A sum of squares for the transverse-field Ising model on a square

Each site has a spin ½ with Pauli matrices X, Y, Z, and a string is a product of these. Enclose the lowest eigenvalue E₀ of
  H = −2Z₁Z₂ − 2Z₁Z₄ − 2Z₂Z₃ − 3Z₃Z₄ − 2X₁ − 2X₂ − 2X₃ − 4X₄

Bounds are rounded outwards (lower ones down, upper ones up). Unless stated otherwise, percentages come from the rounded numbers as printed.

Giving each term its own lowest eigenvalue, E₀ ≥ −19. The aim is to write the energy as a constant plus squares A†A, whose means cannot be negative. In A†A, two strings with real coefficients leave a cross term only if they commute, and a relative factor i reverses that. Take
  A₁ = 8 − 3Z₁Z₂ − 4Z₁Z₄ − 6X₁ + 3iZ₂Y₃ − 4iY₃Z₄ + 3iZ₃Y₄
    A₁†A₁ = 159 − 48Z₁Z₂ − 64Z₁Z₄ − 96X₁ − 24Z₁Z₃X₄ − 24X₃X₄
  A₂ = 3Z₁Z₂ − X₃ − 2iZ₁Y₂ − 2Z₁Z₃
    A₂†A₂ = 18 − 6Z₁Z₂X₃ − 12X₂ − 12Z₂Z₃
  A₃ = 6 − 3Z₃Z₄ − X₃ − 4X₄ − iZ₁Y₄
    A₃†A₃ = 63 − 36Z₃Z₄ − 12X₃ − 48X₄ + 6Z₁Z₃X₄ + 8X₃X₄ − 8Z₁Z₄
  A₄ = 4 − 3Z₁Z₂ − 3X₃ + 2iZ₁Y₂ − 2iZ₂Y₃
    A₄†A₄ = 42 − 24Z₁Z₂ − 24X₃ + 18Z₁Z₂X₃ − 12X₂ − 12Z₂Z₃
Let W = A₁†A₁ + 6A₂†A₂ + 4A₃†A₃ + 2A₄†A₄, and compare it with the energy term by term:
operator | coefficient in W | in 48H
Z₁Z₂ | −48 + 2·(−24) = −96 | −96
Z₁Z₄ | −64 + 4·(−8) = −96 | −96
Z₂Z₃ | 6·(−12) + 2·(−12) = −96 | −96
Z₃Z₄ | 4·(−36) = −144 | −144
X₁ | −96 | −96
X₂ | 6·(−12) + 2·(−12) = −96 | −96
X₃ | 4·(−12) + 2·(−24) = −96 | −96
X₄ | 4·(−48) = −192 | −192
Z₁Z₃X₄ | −24 + 4·6 = 0 | 0
X₃X₄ | −24 + 4·8 = 8 | 0
Z₁Z₂X₃ | 6·(−6) + 2·18 = 0 | 0
1 | 159 + 6·18 + 4·63 + 2·42 = 603 | 0
So 48H = W − 603 − 8X₃X₄. As ⟨W⟩ ≥ 0 and no string's mean exceeds 1 in size, E₀ ≥ (−603 − 8)/48 = −611/48 ≥ −12.7292.

For an upper bound, start from the state with X₁ = X₂ = X₃ = X₄ = 1. With c = cos θ and s = sin θ, U = exp(iθG/2) has U†PU = cP + i·sPG if P anticommutes with G. Apply U in turn for
  G = Z₃Y₄, c₁ = 15/17, s₁ = 8/17
  G = Y₂Z₃, c₂ = 15/17, s₂ = 8/17
  G = Y₁Z₂, c₃ = 4/5, s₃ = 3/5
  G = Z₁Y₄, c₄ = 24/25, s₄ = 7/25
Only products of the fixed strings have nonzero means in the starting state, so ⟨Z₁Z₂⟩ = s₃ = 3/5, ⟨Z₁Z₄⟩ = s₁s₂s₃c₄ + c₁s₄ = 13533/36125, ⟨Z₂Z₃⟩ = s₂ = 8/17, ⟨Z₃Z₄⟩ = s₁c₄ + c₁s₂s₃s₄ = 3768/7225, ⟨X₁⟩ = c₃c₄ = 96/125, ⟨X₂⟩ = c₂c₃ = 12/17, ⟨X₃⟩ = c₁c₂ = 225/289, ⟨X₄⟩ = c₁c₄ − s₁s₂s₃s₄ = 29256/36125. This gives ⟨H⟩ = −2·(3/5) − 2·(13533/36125) − 2·(8/17) − 3·(3768/7225) − 2·(96/125) − 2·(12/17) − 2·(225/289) − 4·(29256/36125) ≤ −12.1992.

Hence −12.7292 ≤ E₀ ≤ −12.1992, a gap of 4.3% of the trial energy's depth below the spectrum's mean (at 0). Numerically (uncertified) E₀ ≈ −12.4991, so the upper bound has 57% of the slack. Of the unrounded lower bound's slack in the ground state, in shares rounded to add up, the squares in turn hold 23%, 10%, 20%, 24%, and the leftover terms 23%.